Stark shift of singlet SnF₂ at 50 kV/cm

Treat singlet SnF₂ as a rigid rotor with principal axes a, b and c, ignoring nuclear spin. Its calculated dipole (B3LYP/def2-TZVPPD) is 3.92 D along the b axis. With no angular momentum about the field, a state is a function of the field's direction n = (x, y, z) in the frame (a, b, c). In GHz, with its rounded rotational constants, a coupling of 0.5034 per D·kV/cm and L = −i n×∇ on the unit sphere,

H = 10.4 L_x² + 6.31 L_y² + 3.92 L_z² − 98.7y.

Bound its lowest eigenvalue E, and how well 50 kV/cm orients the dipole. All claims are about this model, not about experiment.

Bounds, including derived ones and any figure marked "at least", are rounded outwards (lower ones down, upper ones up). Gaps and percentages come from the printed bounds.

The field term alone gives E ≥ −98.7. To use the kinetic energy, take Barta's bound E ≥ min Hψ/ψ with ψ = exp(k·n). The linear part of this local energy is (14.32k_y − 98.7)y, when k_x = k_z = 0, and the rest is −10.4(n×k)_x² − 6.31(n×k)_y² − 3.92(n×k)_z². Cancelling the linear part, with k ≈ (0, 6.89, 0), proves E ≥ −495, worse than before. The better choice k = (0, 2, 0) has

Hψ/ψ ≈ −70.06y − 15.68x² − 41.6z².

Add 41.61(x² + y² + z² − 1), which is zero, and complete the squares:

25.93x² + 41.61(y − 0.8419)² + 0.01z² − 71.101.

Done in exact fractions, this gives E ≥ −71.11.

From above, k = (0, 2.6, 0) has |⟨n⟩| = coth 2|k| − 1/(2|k|) = 0.807753, with |k| = 2.60000, and energy (0.807753/2.60000)(7.16·2.6² − 98.7·2.6). Hence E ≤ −64.68.

For a convergent ladder, keep the spherical harmonics up to J, and within the rest replace the field term by its minimum, −98.7. That lowers H and leaves only shell J + 1 coupled; higher shells lie above 3.92(J + 2)(J + 3) − 98.7. At J = 0 the coupled levels solve E = −98.7²/[3(−84.38 − E)], the rest of shell 1 lies at −88.47 and −81.99, and the bound is the least of all these.

J | lower | Ritz (upper) | gap/|E| | time
0 | −114 | 0 | 175% | 4 ms
1 | −95 | −50 | 69% | 7 ms
2 | −75 | −62 | 20% | 7 ms
3 | −65.81 | −64.92 | 1.4% | 6 ms
4 | −65.267 | −65.221 | 0.071% | 10 ms
5 | −65.2458 | −65.2440 | 0.0028% | 8 ms
6 | −65.245128 | −65.245084 | 6.7×10⁻⁵% | 10 ms
7 | −65.245115 | −65.245113 | 3.1×10⁻⁶% | 20 ms

So the exponentials miss E by 9.0% from below and 0.87% from above, and the ladder passes them at J = 3 and J = 3. Second-order perturbation theory, −(98.7²/14.32)/3 = −227, is too low by at least 160. Harmonic libration about the field, with quanta 27.82 and 45.31, gives half their sum less 98.7, or −62.14, too high by at least 3.1.

E is concave in the field, and its slope against the relative field is −98.7⟨cos⟩, for the angle between dipole and field. At 49.5 and 50.5 kV/cm it is at least −64.44252 and −66.04865, against at most −65.24511 midway. So (−64.44252 + 65.24511)/0.01 ≤ 98.7⟨cos⟩ ≤ (−65.24511 + 66.04865)/0.01, and for singlet SnF₂ ⟨cos⟩ lies in [0.81316, 0.81413]. The next eigenvalue of this H, 10.23 above E without a field, lies in [−36.45666, −36.45663] by the last row's matrices, which is 28.7884 to 28.7885 above it.

Gaps and ratios use the printed bounds unless stated. Intermediate decimals and uncertified values are each rounded from full precision. The comparisons with E use the table's best bounds, which are tighter than the worked exponentials'.